Temple and Schur bounds for Cr₃ as a triangle

All 3 sites are Cr³⁺ (s = 3/2). H = Σ J Sᵢ·Sⱼ over 3 bonds (model values, cm⁻¹):
J = 22 on 2–3
J = 12 on 1–2
J = 10 on 1–3
Bound E(S), the lowest energy of total spin S, and find the ground state's spin.

Bounds are rounded outwards (lower ones down, upper ones up), and the terms of Schur's sum are rounded up. Errors and differences come from the printed numbers.

With S(…) summing spins, H is H₀ = 22 S₂·S₃ + 10 S₁·S(2,3) plus V = 2 S₁·S₂. If S(2,3) has spin a, H₀ has Kambe's levels ε = 6 a(a+1) + 5 S(S+1) − 101.25. Also 2 S₁·S₂ ≥ −2×(3/2)×(3/2 + 1) = −7.5.

By Weyl, a sector's nth level is at least its nth ε − 7.5; ρ is this bound for n = 2. Its first Kambe state has ⟨H⟩ = η ≥ E, where each bond of V adds J × projection factors × the dot product of the groups it joins. V's squared elements w to other states follow from 6j symbols, and only nonzero ones are listed. Temple gives E ≥ η − Σw/(ρ − η) if η < ρ. The Schur complement gives E ≥ L if L < ρ and Σ w/(ε − 7.5 − L) ≤ η − L.

S = 3/2, 4 multiplets: a = 0 at ε = −82.5, 1 at −70.5, 2 at −46.5, 3 at −10.5.
  η = −82.5 + 0 = −82.5, and ρ = −78.
  To a = 1 at −70.5: w = 2²×75/16 = 18.75
  Temple: E ≥ −82.5 − 18.75/4.5 ≥ −86.67.
  Schur: L = −85.13 works, as 18.75/7.13 ≤ 2.6298 ≤ 2.63.

S = 1/2, 2 multiplets: a = 1 at ε = −85.5, 2 at −61.5.
  η = −85.5 + 2×(1/2)×(−5/2) = −88, and ρ = −69.
  To a = 2 at −61.5: w = 2²×3/4 = 3
  Temple: E ≥ −88 − 3/19 ≥ −88.16.
  Schur: L = −88.16 works, as 3/19.16 ≤ 0.157 ≤ 0.16.

Diagonalization certifies −84.03037 ≤ E(3/2) ≤ −84.03036. Errors from that upper end, relative to η − E ≈ −82.5 + 84.03036 = 1.53036, with Schur and Ritz keeping the lowest Kambe states exactly:
  Weyl: ≥ −90 (390%)
  Temple: ≥ −86.67 (172%)
  1 state: ≥ −85.13 (72%), ≤ −82.5 (100%)
  2 states: ≥ −84.0350 (0.30%), ≤ −83.999 (2.0%)
  3 states: ≥ −84.03037 (<0.01%), ≤ −84.03032 (<0.01%)
With the true second level, about −70.410, in place of ρ, Temple's formula would give −82.5 − 18.75/12.09 ≈ −84.051, an error of 1.3%.

For other spins Weyl gives E(5/2) ≥ −53 from a = 1, E(7/2) ≥ 6 from a = 2, E(9/2) ≥ 87 from a = 3. So S = 1/2 is lowest, by between −84.03037 + 88 = 3.96963 and −84.03036 + 88.16 = 4.12964 cm⁻¹.